Critical couplings of the finite-range well (1 − r)/r^(3/2), from Birman–Schwinger traces

In the continuum in three dimensions, H = −∇² − g v(r) (ħ = 1, mass ½), with v(r) = (1 − r)/r^(3/2) for r < 1 and v = 0 beyond. Bound states with ℓ = 0 appear at couplings g₁ < g₂ < …. Bound the first two from the sums Tₙ = Σⱼ gⱼ⁻ⁿ, then repeat for ℓ = 1 and for ℓ = 2.

Bounds are rounded outwards (lower ones down, upper ones up). Percentages come from the printed numbers.

At zero energy the radial function is f, with f″ + 2f′/r = −g v f and f(0) = 1. It joins 1/r at r = 1 when the Jost function D(g) = f(1) + f′(1) vanishes. In f = Σ(−g)ⁿfₙ, with f₀ = 1, the step from v fₙ to fₙ₊₁ turns r^p into r^(p+2)/((p + 2)(p + 3)). With D = Σ(−g)ⁿdₙ, so that dₙ₊₁ = ∫₀¹ r v fₙ dr:

v f₀ = 1/r^(3/2) − 1/√r
f₁ = 4√r/3 − 4r^(3/2)/15
d₁ = 2 − 2/3 = 4/3 ≈ 1.333333
v f₁ = 4/(3r) − 8/5 + 4r/15
f₂ = 2r/3 − 4r²/15 + r³/45
d₂ = 4/3 − 4/5 + 4/45 = 28/45 ≈ 0.6222222
v f₂ = 2/(3√r) − 14√r/15 + 13r^(3/2)/45 − r^(5/2)/45
f₃ = 8r^(3/2)/45 − 8r^(5/2)/75 + 52r^(7/2)/2835 − 4r^(9/2)/4455
d₃ = 4/9 − 28/75 + 26/315 − 2/405 = 2108/14175 ≈ 0.1487125
v f₃ = 8/45 − 64r/225 + 1772r²/14175 − 40r³/2079 + 4r⁴/4455
f₄ = 4r²/135 − 16r³/675 + 443r⁴/70875 − 4r⁵/6237 + 2r⁶/93555
d₄ = 4/45 − 64/675 + 443/14175 − 8/2079 + 2/13365 = 10117/467775 ≈ 0.02162792
d₅ = 101116/47779875, d₆ ≈ 0.0001488652

Decimals are shown rounded, and later steps use unrounded values. D is the determinant Π(1 − g/gⱼ) of a positive kernel, so T₁ = d₁, T₂ = d₁T₁ − 2d₂, and so on by Newton's identities:

T₂ = 16/9 − 56/45 = 8/15 ≈ 0.5333333
T₃ = 32/45 − 112/135 + 2108/4725 = 172/525 ≈ 0.3276190
T₄ = 688/1575 − 224/675 + 8432/42525 − 40468/467775 = 4828/22275 ≈ 0.2167452
T₅ ≈ 0.1461993, T₆ ≈ 0.09918346

Positivity means Tₙ^(−1/n) < g₁ < Tₙ₋₁/Tₙ. By Bonferroni's inequalities, the first zero of D cut off at order n is a lower bound for odd n and an upper one for even n. A validated node count gives 1.470117 < g₁ < 1.470118, and brackets give each printed bound's relative error, from the middle of that interval.

n | Tₙ^(−1/n) | Tₙ₋₁/Tₙ | zero at order n
1 | 0.75 (49%) | none | 0.75 (49%)
2 | 1.36 (7.5%) | 2.50 (70%) | none
3 | 1.450 (1.4%) | 1.63 (11%) | 1.28 (13%)
4 | 1.4655 (0.31%) | 1.512 (2.8%) | 1.546 (5.2%)
5 | 1.4689 (0.083%) | 1.483 (0.88%) | 1.4644 (0.39%)
6 | 1.46980 (0.022%) | 1.4741 (0.27%) | 1.47059 (0.032%)

Four traces also define a 2×2 Ritz problem, (T₁ − gT₂)(T₃ − gT₄) = (T₂ − gT₃)², or g² − (584605/42277)g + 779625/42277 = 0. Its roots G₁ ≈ 1.49529 and G₂ ≈ 12.333 give g₁ ≤ 1.496, 1.6 times closer than T₃/T₄, and g₂ ≤ 12.34. Taking G₂⁻⁴ ≈ 0.0000432 out of T₄ raises that trace's bound from 1.465590 to g₁ ≥ 1.465663, which removes 1.6% of its error. Taking G₁⁻² ≈ 0.44725 out of T₂ gives g₂ ≥ 3.40, which is 24% below the node count's g₂ ≈ 4.4775.

For ℓ = 1, the divisor is (p + 2)(p + 5) and D = f(1) + f′(1)/3:
v f₀ = 1/r^(3/2) − 1/√r
f₁ = 4√r/7 − 4r^(3/2)/27
d₁ = 2/3 − 2/9 = 4/9 ≈ 0.4444444
v f₁ = 4/(7r) − 136/189 + 4r/27
f₂ = r/7 − 68r²/945 + 2r³/243
d₂ = 4/21 − 68/567 + 4/243 = 148/1701 ≈ 0.08700764
v f₂ = 1/(7√r) − 29√r/135 + 682r^(3/2)/8505 − 2r^(5/2)/243
f₃ = 4r^(3/2)/189 − 116r^(5/2)/7425 + 2728r^(7/2)/773955 − 8r^(9/2)/32805
d₃ = 2/63 − 58/2025 + 1364/178605 − 4/6561 = 81428/8037225 ≈ 0.01013136
d₄ ≈ 0.0007978459
T₂ = 16/81 − 296/1701 = 40/1701 ≈ 0.02351558
T₃ = 160/15309 − 592/15309 + 81428/2679075 = 5828/2679075 ≈ 0.002175378
T₄ = 23312/24111675 − 5920/2893401 + 325712/72335025 − 6602276/2068781715 ≈ 0.0002322414
Then g² − 71.41492g + 567.6802 = 0, so 8.10 ≤ g₁ ≤ 9.12 and, from T₃, 10.5 ≤ g₂ ≤ 62.4.

For ℓ = 2, the divisor is (p + 2)(p + 7) and D = f(1) + f′(1)/5:
v f₀ = 1/r^(3/2) − 1/√r
f₁ = 4√r/11 − 4r^(3/2)/39
d₁ = 2/5 − 2/15 = 4/15 ≈ 0.2666667
v f₁ = 4/(11r) − 200/429 + 4r/39
f₂ = 2r/33 − 100r²/3003 + r³/234
d₂ = 4/55 − 20/429 + 4/585 = 212/6435 ≈ 0.03294483
v f₂ = 2/(33√r) − 94√r/1001 + 677r^(3/2)/18018 − r^(5/2)/234
f₃ = 8r^(3/2)/1287 − 376r^(5/2)/75075 + 1354r^(7/2)/1072071 − 2r^(9/2)/20007
d₃ = 4/495 − 188/25025 + 677/315315 − 1/5265 = 35834/14189175 ≈ 0.002525446
d₄ ≈ 0.0001356915
T₂ = 16/225 − 424/6435 = 56/10725 ≈ 0.005221445
T₃ = 224/160875 − 848/96525 + 35834/4729725 = 482/2627625 ≈ 0.0001834356
T₄ ≈ 0.000048916163 − 0.000172019641 + 0.000673452356 − 0.000542765803 ≈ 7.583075×10⁻⁶
Then g² − 179.0038g + 3641.560 = 0, so 19.0 ≤ g₁ ≤ 23.5 and, from T₄, 22.0 ≤ g₂ ≤ 156.

In these two cases node counts give g₁ ≈ 8.3545 and 20.392, and g₂ ≈ 14.651 and 29.936, so g₂/g₁ goes from 3.05 to 1.75 and 1.47. Bargmann's 1/T₁ now falls short of g₁ by 73% and 82%, and T₂^(−1/2) by 22% and 32%. Since 12.34 < 19.0, the second ℓ = 0 level binds before the first ℓ = 2 level.